The lowest band of a two-dimensional electron in a reversing magnetic field

H = −∂²/∂x² + (−i∂/∂y − A(x))² + V(x) acts in the continuum plane. The field B = A′ is −1 for x < 0, 0 for 0 < x < 2, −1 for 2 < x < 4 and 1 for x > 4, and A(0) = 0. V is 0.5 for 0 < x < 2, and otherwise 0. Enclose E, the bottom of the spectrum.

Bounds are rounded outwards (lower ones down, upper ones up), and the least values of G and the parabolas' minima are rounded down. Gaps come from the printed numbers.

Here A = −x, 0, −x + 2 and x − 6 in turn. For ψ = e^(iky)f(x), the potential for f is (A − k)² + V, with lowest level E(k). The commutator of the two velocities gives H ≥ B + V ≥ −1. Dropping the field altogether gives 0.

From above, take f = −7 + 8x − x² on 1 < x < 7, and 0 elsewhere.
x | ∫f² | ∫f′² | ∫Af² | ∫A²f²
1 to 2 | 46/5 | 76/3 | 0 | 0
2 to 4 | 602/5 | 32/3 | −2102/15 | 20792/105
4 to 7 | 648/5 | 36 | −1377/10 | 6966/35
The best k is ⟨A⟩ ≈ −1.07189, with energy 0.2778 + 1.5318 − 1.1489 + 0.0177 (the last from V), so E ≤ 0.679.

At k = −1.2, for any continuous F, expanding ∫(f′ + Ff)² ≥ 0 bounds E(k) by the least of G = F′ − F² + (A + 1.2)² + V.
x | F | G | least
below 0 | −1.38 + 0.9x | 0.4356 + 0.084x + 0.19x² | 0.426
0 to 0.5 | −1.38 + 0.36x | 0.3956 + 0.9936x − 0.1296x² | 0.395
0.5 to 1 | −1.18 − 0.04x | 0.5076 − 0.0944x − 0.0016x² | 0.411
1 to 1.5 | −1.22 | 0.4516 | 0.451
1.5 to 2 | −1.22 | 0.4516 | 0.451
2 to 2.5 | −2.58 + 0.68x | 4.2636 − 2.8912x + 0.5376x² | 0.395
2.5 to 3 | −2.68 + 0.72x | 3.7776 − 2.5408x + 0.4816x² | 0.426
3 to 3.5 | −2.44 + 0.64x | 4.9264 − 3.2768x + 0.5904x² | 0.409
3.5 to 4 | −1.46 + 0.36x | 8.4684 − 5.3488x + 0.8704x² | 0.410
4 to 4.5 | −1.3 + 0.32x | 21.67 − 8.768x + 0.8976x² | 0.390
4.5 to 5 | −2.2 + 0.52x | 18.72 − 7.312x + 0.7296x² | 0.400
5 to 5.5 | −2.2 + 0.52x | 18.72 − 7.312x + 0.7296x² | 0.399
above 5.5 | −4.84 + x | 0.6144 + 0.08x | 1.054
So E(−1.2) ≥ 0.390, against an uncertified estimate of 0.582.

Outside −4.5 ≤ k ≤ 2.5, |A − k| ≥ 2.5 for 0 ≤ x ≤ 4. Any zero of A − k then has 2.5 magnetic lengths of uniform field on each side. Cut out with Neumann ends, that oscillator starts above 0.98|B|, and the potential is higher everywhere else, so E(k) ≥ 0.98. In between, E(k) − k² is a minimum of functions linear in k, so it's concave and lies above its chords. Fine step potentials bound E(k) at each node:
k | E(k) ≥ | parabola below E back to the last node (rounded) | its minimum
−4.5 | 9.465 | – | –
−1.7 | 0.732 | k² + 3.0811k + 3.0798 | 0.732 at −1.7
−1.3 | 0.586 | k² + 2.6350k + 2.3215 | 0.585 at −1.32
−1.18 | 0.582 | k² + 2.4467k + 2.0767 | 0.580 at −1.22
−1 | 0.604 | k² + 2.3022k + 1.9062 | 0.581 at −1.15
−0.6 | 0.705 | k² + 1.8525k + 1.4565 | 0.598 at −0.93
0 | 0.710 | k² + 0.6083k + 0.7100 | 0.617 at −0.30
0.5 | 0.806 | k² − 0.3080k + 0.7100 | 0.686 at 0.15
1.2 | 0.967 | k² − 1.4700k + 1.2910 | 0.750 at 0.74
1.8 | 0.996 | k² − 2.9517k + 3.0690 | 0.890 at 1.48
2.5 | 0.999 | k² − 4.295714k + 5.488286 | 0.874 at 2.15
The weakest stretch, −1.3 to −1.18, gives E ≥ 0.580.

Finite elements at k = −1.214 give E ≤ 0.582374. Adding nodes where the bound is weakest, with each E(k) bounded to five places:
nodes | weakest k | lower | gap/max abs(B) | seconds
2 | −0.40 | −7.4 | 8.0 | 1
4 | 1.19 | −0.8 | 1.4 | 2
7 | 0.49 | 0.46 | 0.12 | 3
11 | −1.23 | 0.5808 | 0.0016 | 5
14 | −1.22 | 0.582277 | 9.7e-5 | 6
With 14 nodes, the parabolas stay above the unrounded upper bound outside [−1.23, −1.18], so any minimizing k lies there.

At k = −1.214, ⟨x⟩ ≈ 3.96, ⟨(A − k)²⟩ ≈ 0.299 and E″ ≈ 1.1, and the regions hold 1.2e-4, 0.02132, 0.49187 and 0.48669 of the state (uncertified). The band dips at least 0.417 below the bulk Landau level 1.